Ground state of 8 logarithmic charges on the half-line x > 0 beside 1 fixed charge

8 classical unit charges move on the half-line x > 0, with the pair energy −ln|x − x′|. Each also has the energy U(x) = (1/2)x − (1/2) ln|x|, from a uniform field and a charge 1/2 fixed at 0. Find the lowest energy E₀, and how close small clusters come to it from below.

Bounds are rounded outwards (lower ones down, upper ones up). Gaps come from the printed bounds.

With the order fixed, every term is convex, so the energy lies above its tangent plane and a stationary point is that sector's minimum. Following Stieltjes, let y = Π(x − x_i). The force on x_i from the other mobile charges is y″/(2y′), and must equal U′ = 1/2 − (1/2)/x. So xy″ + (−x + 1)y′ vanishes at all 8 zeros of y, and is a multiple of y. The leading power fixes the factor as −8.

The operator acts as x ↦ −x + 1, x² ↦ −2x² + 4x, x³ ↦ −3x³ + 9x², x⁴ ↦ −4x⁴ + 16x³, x⁵ ↦ −5x⁵ + 25x⁴, x⁶ ↦ −6x⁶ + 36x⁵, x⁷ ↦ −7x⁷ + 49x⁶, x⁸ ↦ −8x⁸ + 64x⁷. Matching powers from the top, each coefficient is the one before times −64, −49/2, −12, −25/4, −16/5, −3/2, −4/7, −1/8, so y is proportional to the Laguerre polynomial x⁸ − 64x⁷ + 1568x⁶ − 18816x⁵ + 117600x⁴ − 376320x³ + 564480x² − 322560x + 40320, with zeros at 0.17, 0.904, 2.251, 4.267, 7.046, 10.759, 15.741, 22.863.

The energy needs only symmetric functions. The discriminant Π(x_i − x_j)² is 2⁷³·3¹⁶·5⁹·7¹³, while |y(0)| = 2⁷·3²·5·7 and Σx = 64. So
E₀ = 32 − 40 ln 2 − 9 ln 3 − 5 ln 5 − 7 ln 7,
which lies between −27.281959 and −27.281958.

Cluster bounds, for comparison. Averaging over all subsets of m charges, E is 56/(m(m − 1)) times the mean energy of a subset in the weaker field tU, with t = (m − 1)/7. The same equation gives a subset's minimum. The last column is the gap per pair, relative to the unit coupling.
m | t | polynomial | best positions | minimum | factor | lower bound | gap
2 | 1/7 | x² − 16x + 8 | 0.517, 15.483 | −1.71150 | 28 | −47.922 | 74%
3 | 2/7 | x³ − 24x² + 108x − 36 | 0.362, 5.475, 18.163 | −4.13505 | 28/3 | −38.594 | 40%
4 | 3/7 | 9x⁴ − 288x³ + 2448x² − 5440x + 1360 | 0.285, 2.99, 8.958, 19.767 | −7.32944 | 14/3 | −34.205 | 25%
5 | 4/7 | 4x⁵ − 160x⁴ + 2000x³ − 9000x² + 12375x − 2475 | 0.24, 1.964, 5.528, 11.395, 20.873 | −11.26088 | 14/5 | −31.531 | 15%
6 | 5/7 | … | 0.209, 1.43, 3.838, 7.623, 13.204, 21.696 | −15.90655 | 28/15 | −29.693 | 8.6%
7 | 6/7 | … | 0.187, 1.112, 2.866, 5.547, 9.337, 14.61, 22.341 | −21.25072 | 4/3 | −28.335 | 3.8%